Pairing of 42 active spin-½ atoms in shells of a 2:1 oblate trap: quasi-spin bounds

Above one frozen level, the model keeps six levels at ε = 0, 1, 2, 3, 4, 5 (in model units), with room for Ω = 2, 4, 6, 9, 12, 16 time-reversed pairs. All 42 spin-½ atoms are paired (seniority 0). With p_j pairs in level j, and S₊ = Σ S_j₊ creating a pair in any state,
H = 2 p₂ + 4 p₃ + 6 p₄ + 8 p₅ + 10 p₆ − G S₊S₋, G = 0.5.
Bound the lowest energy E in this sector.

Bounds are rounded outwards (lower ones down, upper ones up), and the terms that go into them to the safe side. Gaps come from the printed numbers, unless stated otherwise.

The levels are quasi-spins 1, 2, 3, 9/2, 6, 8, with S_j₊S_j₋ = p_j(Ω_j − p_j + 1). The Fermi sea p = (2, 4, 6, 9, 0, 0) gives E ≤ 86 − 0.5·(2·1 + 4·1 + 6·1 + 9·1) = 75.5. The total quasi-spin is ≤ 49/2, so its Casimir gives S₊S₋ ≤ 21·29 = 609 and E ≥ 86 − 0.5·609 = −218.5. The state φ that attains 609 fills each level to 3/7, and has energy (3/7)·342 − 304.5 ≤ −157.9.

Cauchy–Schwarz. With weights w = 0.05, 0.09, 0.13, 0.18, 0.24, 0.31 of sum 1, S₊S₋ ≤ Σ S_j₊S_j₋/w_j, so H ≥ Σ f_j(p_j) with convex f_j:
f₁ = −(0.5/0.05) p(3 − p), increments −20.0, 0
f₂ = 2 p − (0.5/0.09) p(5 − p), increments −20.2, −9.1, 2.0, 13.1
f₃ = 4 p − (0.5/0.13) p(7 − p), increments −19.1, −11.4, −3.7, 4.0, 11.7, 19.4
f₄ = 6 p − (0.5/0.18) p(10 − p), increments −19.0, −13.4, −7.9, −2.3, …, 25.4
f₅ = 8 p − (0.5/0.24) p(13 − p), increments −17.0, −12.8, −8.7, −4.5, …, 28.8
f₆ = 10 p − (0.5/0.31) p(17 − p), increments −15.8, −12.6, −9.4, −6.1, …, 32.6
The 21 smallest increments end at 0 (next: 0.3) and give p = (2, 2, 3, 4, 5, 5), so E ≥ −20 − 29.34 − 34.16 − 42.67 − 43.34 − 46.78 ≥ −216.3.

Schur complement. The state φ draws 21 of 49 places without replacement, so its energy variance is (21·28/48)·[2804/49 − (342/49)²] ≤ 104.25. Orthogonal to φ the quasi-spin is ≤ 47/2, so S₊S₋ ≤ 20·28 and H ≥ 86 − 0.5·560 = −194. With φ's energy rounded down, the lower root of (−157.93 − E)(−194 − E) = 104.25 gives E ≥ −196.7.

Two-level pieces. Write H as a sum of five pieces, each with one step of the spectrum and a share of G, so that E is at least the sum of their minima. With q pairs above level k, a piece is tridiagonal in q, for two quasi-spins that Perron–Frobenius makes maximal.
k | piece | quasi-spins | q | lowest ≥
1 | 2 q − 0.045 S₊S₋ | 1, 47/2 | 19 to 21 | 12.05
2 | 2 q − 0.085 S₊S₋ | 3, 43/2 | 15 to 21 | −16.20
3 | 2 q − 0.115 S₊S₋ | 6, 37/2 | 9 to 21 | −39.96
4 | 2 q − 0.135 S₊S₋ | 21/2, 14 | 0 to 21 | −60.04
5 | 2 q − 0.12 S₊S₋ | 33/2, 8 | 0 to 16 | −61.16
Piece 1 has diagonal (13.115, 14.71, 16.485) and off-diagonal −0.045·(√1120, √1134). Shifted by −12.05, its pivots are 1.07, 0.530, 0.11 > 0.
Piece 2 has diagonal (−7.485, −6.93, −6.035, −4.8, −3.225, −1.31, 0.945) and off-diagonal −0.085·(√2688, √4590, √5616, √5700, √4800, √2898). Shifted by 16.20, its pivots are 8.72, 7.04, 5.46, 3.96, 2.58, 1.46, 2.8 > 0.
Summing all five, E ≥ −165.31.

Barta. No off-diagonal element of H is positive, so E is at least the least local energy Hψ/ψ of any ψ > 0. With the amplitude Π x_j^p_j on each placement of the 21 pairs, Hψ/ψ = Σ 2ε_j p_j − G[21 + (Σ p_j/x_j)(Σ (Ω_j − p_j) x_j)]. For x = 1, 0.94, 0.87, 0.8, 0.732, 0.68, the five lowest of the 10,981 fillings p and the highest are
(2, 4, 6, 0, 9, 0): 104 − 0.5·(21 + 25.447·20.276) ≥ −164.49
(2, 4, 3, 0, 12, 0): 116 − 0.5·(21 + 26.0971·20.69) ≥ −164.48
(2, 4, 5, 0, 10, 0): 108 − 0.5·(21 + 25.6637·20.414) ≥ −164.45
(2, 4, 4, 0, 11, 0): 112 − 0.5·(21 + 25.8804·20.552) ≥ −164.45
(2, 4, 6, 1, 8, 0): 102 − 0.5·(21 + 25.3309·20.208) ≥ −164.45
(0, 0, 6, 8, 0, 7): 142 − 0.5·(21 + 27.1907·21.464) ≥ −160.32
So E ≥ −164.49.

The projected BCS state (S₁₊ + 0.92 S₂₊ + 0.85 S₃₊ + 0.78 S₄₊ + 0.72 S₅₊ + 0.66 S₆₊)²¹|0⟩/21! has a squared norm of about 3.07×10⁸, the t²¹ coefficient of (1 + t)² (1 + 0.8464 t)⁴ (1 + 0.7225 t)⁶ (1 + 0.6084 t)⁹ (1 + 0.5184 t)¹² (1 + 0.4356 t)¹⁶. It has ⟨p⟩ ≈ 1.15, 2.13, 2.95, 4.03, 4.89, 5.85 and, from unrounded values, Σ 2ε_j⟨p_j⟩ ≤ 137.898 and ⟨S₊S₋⟩ ≥ 600.2184, so E ≤ 137.898 − 0.5·600.2184 ≤ −162.211. Barta's least and greatest local energies Hψ/ψ for a converged ψ > 0 (10,981 components, 0.3 s) give −162.214 ≤ E ≤ −162.213, with ⟨p⟩ ≈ 1.15, 2.13, 2.94, 4.03, 4.88, 5.88. That upper bound is a gain of 237.713 on the sea, of which this projected state misses 0.00084%.

The column G = 0.5 gives the gap from each lower bound above to −162.213, as a share of that gain. The other two use their own gains, and retuned, unrounded bounds.
method | G = 0.125 | G = 0.5 | G = 2 | time
Casimir | 150% | 24% | 5.3% | <1 ms
Cauchy–Schwarz | 39% | 23% | 19% | 0.1 s
Schur | 136% | 15% | 0.14% | <1 ms
two-level pieces | 25% | 1.3% | 0.070% | 0.1 s
Barta | 19% | 0.96% | 0.050% | 0.2 s